A lower bound from overlapping impurity models for an acyclic C₁₂H₁₄ non-Kekulé diradical in the Hubbard model

The molecule is C₁₂H₁₄, with the SMILES [CH2]C(=C)C=C(C=CC=C)C([CH2])=C. Its 12 carbons, numbered in that order, have one π orbital each, and the 11 bonds are 1–2–3, 4–5–6–7–8–9, 10–11, 2–4, 5–10 and 10–12. The Hamiltonian is H = −t Σ hᵢⱼ + U Σ nᵢ↑nᵢ↓, where hᵢⱼ = Σσ (c†ᵢσ cⱼσ + h.c.) hops along a bond. Here t = 1 and U = 4, so energies are in units of t.

We bound E₀, the lowest energy of this finite lattice model with 12 π electrons, by writing H as small impurity models plus free electrons.

Bounds are rounded outwards (lower ones down, upper ones up). Gaps and their percentages come from the printed numbers.

The Hückel levels are ±2.173, ±1.683, ±1.557, ±0.938, ±0.374 and 0 (twice), so 12 free electrons leave an open shell, with two in the two orbitals at 0. The best determinant found, which breaks spin symmetry with |n↑ − n↓| up to 0.89, gives −5.096 and a Lanczos vector of spin 0 over 853,776 determinants gives E₀ ≤ −6.162. The difference, 1.066, serves as the correlation energy.

Let P be the spin-summed density matrix of free electrons at a temperature τ. For τ = 1, the best of seven tried for single atoms, the chemical potential is 0.00 and the occupations, each rounded from its full value, are 1.80, 1.69, 1.65, 1.44, 1.19, 1.00 (×2), 0.81, 0.56, 0.35, 0.31 and 0.20. In P, atom i is tied to just one other orbital, its bath fᵢ ∝ Σ Pᵢⱼcⱼ over j ≠ i. Since 4n↑n↓ = 2(n − 1)² + 2(n − 1), we take from H, for each atom, the two-orbital piece 2(nᵢ − 1)² − vΣσ(c†ᵢσfᵢσ + h.c.), with fᵢ normalized. What remains has no interaction, and the lowest energies of all the parts add up to a lower bound, although the fᵢ overlap. A piece's lowest energy is 1 − √(1 + 4v²). Below, fᵢ is row i of 100P, rounded and without its smallest entries, for the first of the equivalent atoms; v is tuned; and the slack is the piece's mean in the symmetry-averaged trial state less its bound.

atoms | fᵢ ∝ | v | energy ≥ | slack
1, 3 | 41c₂ − 3c₅ | 0.37 | −0.2441 | 0.103
2 | 41c₁ + 41c₃ + 38c₄ − 2c₆ − 2c₁₀ | 0.94 | −1.1295 | 0.158
4 | 39c₅ + 38c₂ − 3c₇ − 3c₁₁ − 3c₁₂ | 0.52 | −0.4428 | 0.138
5 | 39c₄ + 38c₆ + 36c₁₀ − 3c₁ − 3c₃ − 3c₈ | 0.68 | −0.6881 | 0.164
6 | 41c₇ + 38c₅ − 3c₉ − 3c₁₁ − 3c₁₂ − 2c₂ | 0.57 | −0.5165 | 0.118
7 | 41c₆ + 40c₈ − 3c₄ − 2c₁₀ | 0.61 | −0.5775 | 0.128
8 | 43c₉ + 40c₇ − 3c₅ | 0.69 | −0.7043 | 0.103
9 | 43c₈ − 3c₆ | 0.43 | −0.3190 | 0.046
10 | 41c₁₁ + 41c₁₂ + 36c₅ − 2c₂ − 2c₇ | 0.89 | −1.0417 | 0.153
11, 12 | 41c₁₀ − 3c₄ − 3c₆ | 0.4 | −0.2807 | 0.106

The 12 pieces add up to at least −6.469. H's one-body matrix less theirs has eigenvalues e = ±0.4553, ±0.1508, ±0.0785, ±0.0101, ±0.0012 and 0 (twice), and the remainder is Σ e(n − 1) over those orbitals. With 12 electrons Σ e(n − 1) is at least −1.392, so E₀ ≥ −1.392 − 6.469 = −7.861. The 12 pieces' slacks add up to 1.426, which is 84% of the 1.699 between this and the upper bound.

With P unrounded, τ sets how far the baths reach. A piece can also be a bond with its baths (orthogonalized to it and each other), any one-body terms and tuned shares of U. Each bound is found and verified in about 0.4 s for atoms and 1.9 s for bonds, and gaps are shares of the correlation energy.

τ | neighbours' share of Σ Pᵢⱼ², i ≠ j | E₀ ≥ from 12 atoms | gap | E₀ ≥ from 11 bonds | gap
0.1 | 88% | −9.032 | 269% | −6.995 | 78%
0.2 | 92% | −8.689 | 237% | −6.953 | 74%
0.3 | 95% | −8.381 | 208% | −6.913 | 70%
0.5 | 98% | −8.010 | 173% | −6.765 | 57%
0.7 | 99% | −7.884 | 162% | −6.646 | 45%
1 | 99.6% | −7.863 | 160% | −6.581 | 39%
2 | >99.9% | −7.930 | 166% | −6.669 | 48%

At τ = 1, the 13 connected triples with their baths (up to six orbitals, 39 s) give E₀ ≥ −6.333, a gap of 16%. Without baths, the bounds and gaps are −13.452 (684%) for atoms, −10.600 (416%) for bonds, −7.989 (171%) for triples and −6.698 (50%) for connected sets of four. At best, −6.333 ≤ E₀ ≤ −6.162. At other U, the best of those temperatures give:

U | best determinant | E₀ ≤ | τ | E₀ ≥ from atoms | gap | τ | E₀ ≥ from bonds | gap
0.5 | −12.085 | −12.140 | 0.1 | −12.417 | 504% | 0.1 | −12.188 | 87%
1 | −10.744 | −10.955 | 0.2 | −11.559 | 286% | 0.1 | −11.076 | 57%
2 | −8.282 | −8.944 | 0.5 | −10.145 | 181% | 0.7 | −9.241 | 45%
8 | −2.699 | −3.541 | 2 | −4.997 | 173% | 2 | −3.901 | 43%